Solvable potentials from below for a linear-plus-quadratic potential in three dimensions

(a) A particle in three dimensions has H = −∇² + V with V = r²/2 − 2r (ħ²/2m = 1). E₀ < E₁ < … are its levels with angular momentum ℓ = 2. Bound the first levels from below, each by its own solvable potential, and enclose the spacing E₁ − E₀.
(b) As in (a), with V = 9r² − 2r.

Bounds are rounded outwards (lower ones down, upper ones up). Percentages and bounds on E₁ − E₀ come from the rounded numbers as printed.

(a) Writing ψ = r²Yf(r), with Y a spherical harmonic, makes f a radial function in 7 dimensions, with ∇²f = f″ + 6f′/r and weight r⁶.

By the min–max principle, V ≥ V₀ + C everywhere puts each level at least C above the matching level of V₀. The best V₀ can differ for each n.

Level n = 0. The harmonic potential V₀ = 4r²/25 has levels eₙ = (2/5)(4n + 7). Since
  V − V₀ + 50/17 = 17r²/50 − 2r + 50/17 = (17/50)(r − 50/17)² ≥ 0
min–max gives E₀ ≥ 14/5 − 50/17 = −12/85.

Level n = 1. The harmonic potential V₀ = 49r²/256 has levels eₙ = (7/16)(4n + 7). Since
  V − V₀ + 256/79 = 79r²/256 − 2r + 256/79 = (79/256)(r − 256/79)² ≥ 0
min–max gives E₁ ≥ 77/16 − 256/79 = 1987/1264.

Level n = 2. The harmonic potential V₀ = r²/4 has levels eₙ = (1/2)(4n + 7). Since
  V − V₀ + 4 = r²/4 − 2r + 4 = (1/4)(r − 4)² ≥ 0
min–max gives E₂ ≥ 15/2 − 4 = 7/2.

Upper bounds. The eigenvalues of H on any two-dimensional subspace, its Ritz values, lie above E₀ and E₁ in turn. Take φ = r⁵ e^(−3r) and the orthogonal χ = (r − 17/6)φ. Matrix elements are taken as (g, Hh) = ∫(g′h′ + Vgh). Averaging over the normalized φ², ⟨rⁿ⁺¹⟩/⟨rⁿ⟩ = (n + 17)/6, so ⟨1/r²⟩ = 3/20, ⟨1/r⟩ = 3/8, ⟨r⟩ = 17/6, ⟨r²⟩ = 17/2, ⟨r³⟩ = 323/12 and ⟨r⁴⟩ = 1615/18. Then
  (φ, Hφ) = ⟨r²/2 − 2r + 9 − 30/r + 25/r²⟩ = 17/4 − 17/3 + 9 − 45/4 + 15/4 = 1/12
  (φ, Hχ) = ⟨r³/2 − 41r²/12 + 44r/3 − 117/2 + 115/r − 425/(6r²)⟩ = 323/24 − 697/24 + 374/9 − 117/2 + 345/8 − 85/8 = −1/36
  (χ, Hχ) = ⟨r⁴/2 − 29r³/6 + 1753r²/72 − 1855r/18 + 1181/4 − 2465/(6r) + 7225/(36r²)⟩ = 1615/36 − 9367/72 + 29801/144 − 31535/108 + 1181/4 − 2465/16 + 1445/48 = 439/432
  ‖χ‖² = ⟨r² − 17r/3 + 289/36⟩ = 17/2 − 289/18 + 289/36 = 17/36
The Ritz values solve (E − 1/12)(E − 439/204) = 1/612, so E₀ ≤ 19/17 − √((211/204)² + 1/612) < 0.09 and E₁ ≤ 19/17 + √((211/204)² + 1/612) < 2.16.

So −0.15 ≤ E₀ ≤ 0.09 and 1.57 ≤ E₁ ≤ 2.16, which gives 1.48 ≤ E₁ − E₀ ≤ 2.31. Numerically (not certified) the levels are 0.046, 2.034 and 4.112, so the lower bounds −0.15, 1.57 and 3.50 miss by 9.9%, 23% and 31% of the first spacing.

(b) Level n = 0. The harmonic potential V₀ = 289r²/36 has levels eₙ = (17/6)(4n + 7). Since
  V − V₀ + 36/35 = 35r²/36 − 2r + 36/35 = (35/36)(r − 36/35)² ≥ 0
min–max gives E₀ ≥ 119/6 − 36/35 = 3949/210.

Level n = 1. The harmonic potential V₀ = 529r²/64 has levels eₙ = (23/8)(4n + 7). Since
  V − V₀ + 64/47 = 47r²/64 − 2r + 64/47 = (47/64)(r − 64/47)² ≥ 0
min–max gives E₁ ≥ 253/8 − 64/47 = 11379/376.

Level n = 2. The harmonic potential V₀ = 841r²/100 has levels eₙ = (29/10)(4n + 7). Since
  V − V₀ + 100/59 = 59r²/100 − 2r + 100/59 = (59/100)(r − 100/59)² ≥ 0
min–max gives E₂ ≥ 87/2 − 100/59 = 4933/118.

Upper bounds. Take φ = r³ e^(−6r) and the orthogonal χ = (r − 13/12)φ. Averaging over the normalized φ², ⟨rⁿ⁺¹⟩/⟨rⁿ⟩ = (n + 13)/12, so ⟨1/r²⟩ = 12/11, ⟨1/r⟩ = 1, ⟨r⟩ = 13/12, ⟨r²⟩ = 91/72, ⟨r³⟩ = 455/288 and ⟨r⁴⟩ = 455/216. Then
  (φ, Hφ) = ⟨9r² − 2r + 36 − 36/r + 9/r²⟩ = 91/8 − 13/6 + 36 − 36 + 108/11 = 5023/264
  (φ, Hχ) = ⟨9r³ − 47r²/4 + 229r/6 − 81 + 51/r − 39/(4r²)⟩ = 455/32 − 4277/288 + 2977/72 − 81 + 51 − 117/11 = 125/1584
  (χ, Hχ) = ⟨9r⁴ − 43r³/2 + 2443r²/48 − 9241r/72 + 597/4 − 273/(4r) + 169/(16r²)⟩ = 455/24 − 19565/576 + 222313/3456 − 120133/864 + 597/4 − 273/4 + 507/44 = 35455/12672
  ‖χ‖² = ⟨r² − 13r/6 + 169/144⟩ = 91/72 − 169/72 + 169/144 = 13/144
The Ritz values solve (E − 5023/264)(E − 35455/1144) = 15625/226512, so E₀ ≤ 10729/429 − √((20533/3432)² + 15625/226512) < 19.03 and E₁ ≤ 10729/429 + √((20533/3432)² + 15625/226512) < 31.00.

So 18.80 ≤ E₀ ≤ 19.03 and 30.26 ≤ E₁ ≤ 31.00, which gives 11.23 ≤ E₁ − E₀ ≤ 12.20. Numerically (not certified) the levels are 18.888, 30.444 and 42.060, so the lower bounds 18.80, 30.26 and 41.80 miss by 0.76%, 1.6% and 2.2% of the first spacing.